Inner projections for two charged anyons with statistics parameter 1/4 in a trap

Two anyons in a plane gain the phase exp(iπα), α = 1/4, on exchange, and their wavefunction vanishes at contact. They have H = ½(p₁² + p₂² + r₁² + r₂²) + V in oscillator units, with V = 1/r at distance r. E is the lowest level with relative angular momentum −2 + α and an unexcited centre of mass.

Bounds are rounded outwards (lower ones down, upper ones up). Gaps come from the printed numbers.

Write the state as f(r) times the free r^(7/4) exp(−r²/4). On f, H = 15/4 + K + V, and means ⟨…⟩ have the weight r^(9/2) exp(−r²/2). Here Krᵏ = k rᵏ − k(k + 7/2) rᵏ⁻², so Kr = −(9/2)/r + r and Kr² = −11 + 2r². Its levels are 0, 2, 4, … ⟨Krᵏ⟩ = 0 and ⟨r⟩ = μ = √2 Γ(13/4)/Γ(11/4) ≈ 2.241535 give ⟨r⁻¹⟩ = (2/9)μ, ⟨r²⟩ = 11/2, ⟨r³⟩ = (13/2)μ, ⟨r⁴⟩ = 165/4 and ⟨r⁵⟩ = (221/4)μ.

Schwarz's inequality gives V ≥ |g⟩⟨g|/⟨g²/V⟩ for any g. Choosing g = (K − ε)f makes this weaker repulsion solvable: it lifts as many of K's levels above ε as the quadratic form G = ⟨fg⟩ + ⟨g²/V⟩ has negative directions. Try f = 1 + (2/9)r, with Kf = −1/r + (2/9)r and 1/V = r:
⟨f²⟩ = ⟨1 + (4/9)r + (4/81)r²⟩ = 1 + (4/9)μ + 22/81 = 103/81 + (4/9)μ
⟨f Kf⟩ = ⟨−1/r − 2/9 + (2/9)r + (4/81)r²⟩ = −(2/9)μ − 2/9 + (2/9)μ + 22/81 = 4/81
⟨rf²⟩ = ⟨r + (4/9)r² + (4/81)r³⟩ = μ + 22/9 + (26/81)μ = 22/9 + (107/81)μ
⟨rf Kf⟩ = ⟨−1 − (2/9)r + (2/9)r² + (4/81)r³⟩ = −1 − (2/9)μ + 11/9 + (26/81)μ = 2/9 + (8/81)μ
⟨r(Kf)²⟩ = ⟨1/r − (4/9)r + (4/81)r³⟩ = (2/9)μ − (4/9)μ + (26/81)μ = (8/81)μ.
So G ≈ 0.27077 − 3.1551ε + 5.4055ε², negative from 0.105 to 0.479. Hence E − 15/4 ≥ 0.479. This f has the exact cusp, so (K + V)f = 2/9 + (2/9)r, with mean 0.48621 and variance 0.00276. Temple's bound with the free level 2 is 0.484.

At ε = 0.484, one level must be lifted:
f = 1 + 0.19r − 0.0086r²
g = −0.855/r − 0.3894 + 0.09804r − 0.0130376r²
⟨fg⟩ ≈ ⟨−0.855/r − 0.55185 + 0.031407r + 0.0089388r² − 0.0033203r³ + 0.00011212r⁴⟩ ≈ −0.90193
⟨g²/V⟩ ≈ ⟨0.73103/r + 0.66587 − 0.016016r − 0.054059r² + 0.019766r³ − 0.0025564r⁴ + 0.00016998r⁵⟩ ≈ 0.90037.
G ≈ −0.00156 < 0, so E − 15/4 ≥ 0.484. Bazley's projection on 1, 2, 4, 8 and 16 of K's eigenfunctions gives 0.446, 0.473, 0.4819, 0.48417 and 0.48470.

Building f from the first n of 1, r, r², …, with Rayleigh–Ritz in the same, encloses E − 15/4. Gaps are relative to V's shift of this level, about 0.485.
n | lower | upper | gap | time
2 | 0.48424 | 0.48494 | 0.14% | 7 ms
3 | 0.484835 | 0.484861 | 0.0054% | 8 ms
4 | 0.4848575 | 0.4848589 | 0.00029% | 10 ms
6 | 0.4848587617 | 0.4848587670 | 1.1×10⁻⁶% | 20 ms
So 4.2348587617 ≤ E ≤ 4.2348587670.